Order of two Bloch levels at Γ in a hexagonal lattice with space group P3̄1c

A particle in the infinite continuum has H = −∇² + V, with

V = 0.1 C₁ + 0.2 C₂ − 0.1 C₃
C₁ = cos x + cos y + cos(x − y)
C₂ = [sin x − sin y − sin(x − y)] sin z
C₃ = cos(2x − y − 2z) + cos(x − 2y + 2z) + cos(x + y + 2z)

The coordinates are the phases bᵢ·r of the cell's reciprocal basis, so ∇² = ∂x² + ∂x∂y + ∂y² + 0.5∂z², with energies in units of ħ²b₁²/2m. Reciprocal vectors G = (h, j, l) have integer entries, and |G|² = h² + hj + j² + 0.5l².

At Bloch vector k = (0, 0, 0), sector A is odd under (x, y, z) → (−x, −x + y, z + π) and (−y, −x, −z + π). Sector B is even under (−y, −x, −z + π), and odd under (−x, −x + y, z + π). Bound their lowest levels, E_A and E_B, and Δ = E_B − E_A.

Bounds are rounded outwards (lower ones down, upper ones up). Percentages, and bounds on Δ for this V, come from the printed numbers.

Term by term V ≥ −(0.1×3 + 0.2×3 + 0.1×3) = −1.2, and subdividing the cell proves V ≥ v = −0.563.

Sector A has symmetrized waves of kinetic energy 0.5, 1.5, 3, …, of which twelve are needed.

function | kinetic energy t | mean square
f₁ = cos z | 0.5 | 1/2
f₂ = [cos x + cos y + cos(x − y)] cos z | 1.5 | 3/4
f₃ = [sin x − sin y − sin(x − y)] sin 2z | 3 | 3/4
f₄ = cos(2x − y + z) + cos(x − 2y − z) + cos(x + y − z) | 3.5 | 3/2
f₅ = cos(2x − y − z) + cos(x − 2y + z) + cos(x + y + z) | 3.5 | 3/2
f₆ = [cos 2x + cos 2y + cos(2x − 2y)] cos z | 4.5 | 3/4
f₇ = [cos x + cos y + cos(x − y)] cos 3z | 5.5 | 3/4
f₈ = [sin 2x − sin 2y − sin(2x − 2y)] sin 2z | 6 | 3/4
f₉ = cos(3x − 2y − z) + cos(3x − y − z) + cos(2x − 3y + z) + cos(2x + y + z) + cos(x − 3y + z) + cos(x + 2y + z) | 7.5 | 3
f₁₀ = cos(2x − y − 3z) + cos(x − 2y + 3z) + cos(x + y + 3z) | 7.5 | 3/2
f₁₁ = [cos 2x + cos 2y + cos(2x − 2y)] cos 3z | 8.5 | 3/4
f₁₂ = cos(3x − 2y − 3z) + cos(3x − y − 3z) + cos(2x − 3y + 3z) + cos(2x + y + 3z) + cos(x − 3y + 3z) + cos(x + 2y + 3z) | 11.5 | 3

C₁f₁ = f₂
C₂f₁ = (1/2) f₃
C₃f₁ = (1/2) f₅ + (1/2) f₁₀
Vf₁ = 0.1 f₂ + 0.1 f₃ − 0.05 f₅ − 0.05 f₁₀
C₁f₂ = (3/2) f₁ + f₂ + (1/2) f₄ + (1/2) f₅ + (1/2) f₆
C₂f₂ = −(1/2) f₃ + (1/4) f₈
C₃f₂ = (1/2) f₂ + (1/2) f₆ + (1/2) f₇ + (1/4) f₉ + (1/2) f₁₁ + (1/4) f₁₂
Vf₂ = 0.15 f₁ + 0.05 f₂ − 0.1 f₃ + 0.05 f₄ + 0.05 f₅ − 0.05 f₇ + 0.05 f₈ − 0.025 f₉ − 0.05 f₁₁ − 0.025 f₁₂

So f₁ has energy θ = 0.5, and squared couplings (after normalization) w₂ = 0.1²×(3/2) = 0.015, w₃ = 0.1²×(3/2) = 0.015, w₅ = 0.05²×3 = 0.0075 and w₁₀ = 0.05²×3 = 0.0075. Orthogonal to f₁ and f₂, H ≥ t + v ≥ 3 − 0.563 = 2.437. So E = 0.472 is a lower bound if the Schur complement of H − E on f₁ and f₂ is nonnegative. Each other function lowers that by at most the product of its couplings over t + v − E, which leaves 1/2 × [[a, b], [b, c]], with
a = 0.028 − 0.015/1.965 − 0.0075/2.465 − 0.0075/6.465 ≥ 0.01616
c = 1.617 − 0.015/1.965 − 0.015/2.465 − 0.00375/4.465 − 0.00375/4.965 − 0.00375/6.465 − 0.00375/7.465 − 0.00375/10.465 ≥ 1.60024
|b| = |0.15 + 0.015/1.965 + 0.0075/2.465| ≤ 0.16068
As a > 0 and ac ≥ b², E_A ≥ 0.472. From above, f₁ + u f₂ has energy (0.5 + 0.3 u + 2.325 u²)/(1 + 1.5 u²), and u = −0.094 gives E_A ≤ 0.4860.

Sector B starts at t = 0.5, 1, 1.5, …, of which eleven are needed.

function | t | mean square
g₁ = sin z | 0.5 | 1/2
g₂ = sin x − sin y − sin(x − y) | 1 | 3/2
g₃ = [cos x + cos y + cos(x − y)] sin z | 1.5 | 3/4
g₄ = [sin x − sin y − sin(x − y)] cos 2z | 3 | 3/4
g₅ = sin(2x − y + z) − sin(x − 2y − z) − sin(x + y − z) | 3.5 | 3/2
g₆ = sin(2x − y − z) − sin(x − 2y + z) − sin(x + y + z) | 3.5 | 3/2
g₇ = sin 2x − sin 2y − sin(2x − 2y) | 4 | 3/2
g₈ = [cos 2x + cos 2y + cos(2x − 2y)] sin z | 4.5 | 3/4
g₉ = [sin 2x − sin 2y − sin(2x − 2y)] cos 2z | 6 | 3/4
g₁₀ = sin(2x − y − 3z) − sin(x − 2y + 3z) − sin(x + y + 3z) | 7.5 | 3/2
g₁₁ = sin(3x − 2y − 2z) − sin(3x − y − 2z) + sin(2x − 3y + 2z) − sin(2x + y + 2z) − sin(x − 3y + 2z) + sin(x + 2y + 2z) | 9 | 3

C₁g₁ = g₃
C₂g₁ = (1/2) g₂ − (1/2) g₄
C₃g₁ = (1/2) g₆ − (1/2) g₁₀
Vg₁ = 0.1 g₂ + 0.1 g₃ − 0.1 g₄ − 0.05 g₆ + 0.05 g₁₀
C₁g₂ = −g₂ + (1/2) g₇
C₂g₂ = (3/2) g₁ − g₃ + (1/2) g₅ − (1/2) g₆ − (1/2) g₈
C₃g₂ = g₄ − g₉ − (1/2) g₁₁
Vg₂ = 0.3 g₁ − 0.1 g₂ − 0.2 g₃ − 0.1 g₄ + 0.1 g₅ − 0.1 g₆ + 0.05 g₇ − 0.1 g₈ + 0.1 g₉ + 0.05 g₁₁

Here θ = 0.5, and w₂ = 0.1²×3 = 0.03, w₃ = 0.1²×(3/2) = 0.015, w₄ = 0.1²×(3/2) = 0.015, w₆ = 0.05²×3 = 0.0075 and w₁₀ = 0.05²×3 = 0.0075. Keeping g₁ and g₂, with E = 0.379 below 1.5 − 0.563:
a = 0.121 − 0.015/0.558 − 0.015/2.058 − 0.0075/2.558 − 0.0075/6.558 ≥ 0.0827
c = 1.563 − 0.06/0.558 − 0.015/2.058 − 0.06/2.558 − 0.0075/3.058 − 0.015/3.558 − 0.015/5.058 − 0.015/8.058 ≥ 1.4132
|b| = |0.3 + 0.03/0.558 − 0.015/2.058 − 0.015/2.558| ≤ 0.3407
As a > 0 and ac ≥ b², E_B ≥ 0.379. From above, g₁ + u g₂ has energy (0.5 + 0.6 u + 2.7 u²)/(1 + 3 u²), and u = −0.22 gives E_B ≤ 0.436.

So far −0.107 ≤ Δ ≤ −0.036, which already puts B lower. Now let P project on a sector's n functions of least kinetic energy, listed above or not. Ritz's upper bound ignores the rest. Schur's lower bound keeps the couplings to them, but lowers V to −0.563 among them. Aronszajn's lowers W = V + 0.563 ≥ 0 to WP(PWP)⁻¹PW, and also bounds the second level, which Temple's inequality needs.

sector | n | Ritz (upper) | Schur | Aronszajn | Temple | (upper − best lower)/splitting | time
A | 1 | 0.500 | 0.456 | 0.459 | 0.408 | 61% | 3 ms
A | 3 | 0.4786 | 0.4735 | 0.4736 | 0.4629 | 7.4% | 4 ms
A | 7 | 0.4754 | 0.4742 | 0.4742 | 0.4687 | 1.8% | 4 ms
A | 18 | 0.4743153 | 0.4743070 | 0.4743071 | 0.4742338 | 0.012% | 4 ms
A | 41 | 0.47430748 | 0.47430746 | 0.47430746 | 0.47430713 | 3.0×10⁻⁵% | 7 ms
B | 1 | 0.50 | 0.27 | 0.31 | −0.12 | 282% | 4 ms
B | 3 | 0.4134 | 0.4056 | 0.4058 | 0.3712 | 11% | 4 ms
B | 7 | 0.4081 | 0.4069 | 0.4069 | 0.3943 | 1.8% | 4 ms
B | 16 | 0.40712 | 0.40701 | 0.40701 | 0.40551 | 0.16% | 5 ms
B | 38 | 0.40701852 | 0.40701840 | 0.40701840 | 0.40701533 | 0.00018% | 6 ms

Hence −0.06728908 ≤ Δ ≤ −0.06728894, and B is lower. Among all the levels at this k (uncertified), E_A is band 3 and E_B is band 2.

First-order perturbation theory gives Δ = 0, missing the splitting. Second order gives 0.5 − 0.015/1 − 0.015/2.5 − 0.0075/3 − 0.0075/7 ≈ 0.475429 for A, which is provably too high, by about 1.7% of |Δ|. For B it gives 0.5 − 0.03/0.5 − 0.015/1 − 0.015/2.5 − 0.0075/3 − 0.0075/7 ≈ 0.415429, which is provably too high, by about 12% of |Δ|.

By Hellmann–Feynman, ⟨C⟩ is a level's slope in that term's amplitude. Every term has mean 0 in f₁ and g₁. The means in the converged states are uncertified, and the last column is proved.

term | mean in state A | in state B | Δ without the term
C₁ | −0.29 | −0.42 | [−0.0523, −0.0522]
C₂ | −0.08 | −0.70 | [0.00205, 0.00206]
C₃ | 0.08 | 0.01 | [−0.0752, −0.0751]

Removing C₂ reverses the order.